The one-dimensional soft-Coulomb model of O⁶⁺

Two electrons on a continuous line repel by w(r) = 1/√(r² + 1), in atomic units. A nucleus of charge 8 attracts each with v(x) = −8/√(x² + 1). E is the lowest triplet, and E′ the second triplet.

Bounds, including those on v, orbital energies and Onsager's cost, are rounded outwards (lower ones down, upper ones up). Tabulated gaps and the percentage recovered come from the printed numbers.

Cutting the line at ±6 with Neumann conditions can only lower E, and v ≥ −1.316 outside. With one or two electrons out there, their repulsion dropped and the rest bounded as below, the energy is at least −6.811 − 1.316 = −8.127 or −2 × 1.316 = −2.632. So a lower bound for |x| < 6 holds on the whole line, up to −8.127.

At the nucleus, v(0) = −8. Inside the cuts, orbitals 1 to 4 have energies of at least −6.811, −4.849, −3.560, −2.691. Dropping w gives E ≥ −6.811 − 4.849 = −11.660.

Onsager: w is positive definite, so the two electrons with countercharge 1.6 at 0 have energy ≥ 0, self-terms included. In place of their repulsion, v becomes −6.4/√(x² + 1), at a cost of ½(2 + 1.6²)w(0) ≤ 2.280. The new levels inside the cuts give E ≥ −5.356 − 3.669 − 2.280 = −11.305, recovering 54% of w's effect (about 0.653).

A preliminary trial state gives E ≤ −11. Bazley's inequality w ≥ P[P(w + c)⁻¹P]⁻¹P − c holds for any projection P and shift c > 0. If P keeps the orbital products with energy under the cutoff −11 + c, all others stay at or above −11, and a finite matrix gives the bound. For the orbitals (1,2) alone, ⟨w⟩ ≈ 0.741 − 0.081 ≈ 0.660 would become 1/0.6077 − 1 ≈ 0.646 at c = 1. The cutoff −10 keeps (1,2) and (1,3), where 1/(w + 1) ≈ [[0.608, 0], [0, 0.635]]. From unrounded entries and orbital energies, H becomes [[−11.01404, 0], [0, −9.79460]], which gives −11.015. The best trial state's main configurations in the first eight orbitals have these uncertified weights.
orbitals | energy | in that matrix's lowest state | in the best trial state
(1,2) | −6.811 − 4.849 = −11.660 | 1.0000 | 0.9974
(1,4) | −6.811 − 2.691 = −9.502 | left out | 0.0012
(2,3) | −4.849 − 3.560 = −8.409 | left out | 0.0011
all others | – | under 0.0005 | 0.0003

Rayleigh–Ritz with walls at ±6 gives upper bounds, and gaps are relative to w's effect, 0.653.
c | cutoff | Neumann states | lower | upper | gap | time
1 | −10 | 2 | −11.015 | −10.999 | 2.5% | 20 ms
3 | −8 | 7 | −11.0078 | −11.0061 | 0.26% | 30 ms
5 | −6 | 17 | −11.00727 | −11.00684 | 0.066% | 30 ms
10 | −1 | 66 | −11.007145 | −11.007101 | 0.0067% | 30 ms
30 | 19 | 297 | −11.0071360 | −11.0071343 | 0.00026% | 0.11 s
So −11.0071360 ≤ E ≤ −11.0071343. Even without w, the enclosures of the orbital energies would leave a gap of 1.1×10⁻⁶. The trial state has ⟨w⟩ ≈ 0.645 and largest natural occupations 1.000, 1.000, under 0.001, under 0.001.

The same method encloses the other state.
state | bound without w (inside the cuts) | main orbitals and weight | lower | upper | minus E
second triplet | −10.371 | (1,3), 99% | −9.7905904 | −9.7905834 | [1.2165439, 1.2165526]

Heavier nuclei give:
nuclear charge | E | E′ − E
9 | [−12.66567, −12.66566] | [1.36151, 1.36154]
10 | [−14.34257, −14.34256] | [1.50066, 1.50068]
12 | [−17.74133, −17.74132] | [1.76393, 1.76396]